Jaynes–Cummings–Hubbard model on the zincblende lattice at filling 1

Each site of the infinite zincblende lattice (the diamond net, with A and B sites alternating) holds any number of photons a, and one two-level atom with lowering operator σ, so that n = a†a + σ†σ counts excitations. An A site (1/2 of all) has 4 neighbours, and a B site has 4 neighbours.
H = −Σ_⟨ij⟩ K_ij + Σ u_i, with K_ij = a_i†a_j + h.c. and u = −40(a†σ + σ†a), to which B sites add 8n.
Bound e, the lowest energy per site at mean density ⟨n⟩ = 1.

Bounds and percentage ranges are rounded outwards (lower ends down, upper ends up). Gaps and other percentages come from the printed numbers.

Anderson's bound writes H as a sum of overlapping cluster Hamiltonians h, each at least its lowest level. A chemical potential handles the density: replacing u by v = u + 19.4n shifts e by 19.4. Each h conserves N = Σ n, so small N can be diagonalized (levels at or near the minimum are rounded down, to certified floors). For the tail of large N, h is bounded by a sum of one-site floors, since ±K_ij ≤ n_i + n_j, and a tangent to the lower polariton, −40√n, gives u ≥ −30 − (40/3)n before the shift on B.
A bond, from A to B, has h = −K₁₂ + ¼v₁ + ¼v₂. For N = 0…5 the lowest levels are 0, −5.28, −8.5702, −8.561, −7.78, −6.546, and none is below −4.993 from there to N = 12. For whole n the floor is (31/60)n − 7.5 ≥ 0.51n − 7.5 on A and (151/60)n − 7.5 ≥ 0.51n − 7.5 on B, so h ≥ 0.51N − 15, which is at least −8.37 from N = 13 on. So e ≥ −19.4 + 2 × (−8.5702) ≥ −36.541.

Trial states bound e from above. The best Gutzwiller product of one-site states that was found has n = 1. On-site energy −36 and hopping 0 give e ≤ −36.000. Products of clusters of 2 sites, holding 1/4 of the bonds, give −36.035. Those of 4 sites, holding 3/8 of the bonds, give −36.053. A pair gas starts from n = 1 everywhere, each site in its lowest state, with energy −36. Exciting a bond to the normalized first-order correction to its two sites costs Δ = 18.61, with matrix element τ = 1.147. Let ψ be the square root of a distribution that excites disjoint bonds with weight y² each, y = 0.06. As ψ ≥ 0 and no off-diagonal element of H is positive, other hops can be dropped, and a bond that is excited with probability w adds at most w(Δ − 2τ/y). The monomer–dimer recursion gives w ≥ 0.003511. With 2 bonds per site that adds at most −0.137, so e ≤ −36.137.

In the table, a cluster's bonds first have equal weights within a class, each with its share of its ends. Then each u, n and bond gets its own weight. The chemical potential is optimized for every entry. Sectors up to the listed N are certified one by one, on symmetric states, which hold the lowest level by Perron–Frobenius. An asterisk means that the tail's floor is reached, so a higher N could do better. Gaps from the reweighted bounds to −36.137 are relative to T = 0.268, the size of the retained hopping energy in the pair gas.
clusters | sites | N ≤ | states in the largest sector | e ≥ (equal) | e ≥ (reweighted) | gap | seconds
bonds | 2 | 18 | 72 | −36.541 | −36.541 | 151% | 0.2
pairs of adjacent bonds | 3, 3 | 43 | 3742 | −36.380 | −36.329* | 72% | 17

For the pairs of adjacent bonds, leaving the weights of n, of u or of the bonds unoptimized gives −36.347, −36.347 or −36.329. With all weights free, also making equivalent sites agree on every P(n) up to n = 4 gives −36.321. Thus −36.321 ≤ e ≤ −36.137, and the Gutzwiller bound is too high by 51% to 120% of T.

With the hopping scaled by s, using reweighted bonds:
s | e ≥ | Gutzwiller e ≤
1/4 | −36.036 | −36.000
1/2 | −36.140 | −36.000
3/4 | −36.310 | −36.000
5/4 | −36.826 | −36.000
3/2 | −37.158 | −36.014
2 | −37.945 | −36.423
As e is concave in s, the true hopping energy at s = 1 is at least (−37.945 + 36.137)/1 = −1.808 and at most (−36.137 + 36.036)/0.75 < −0.134.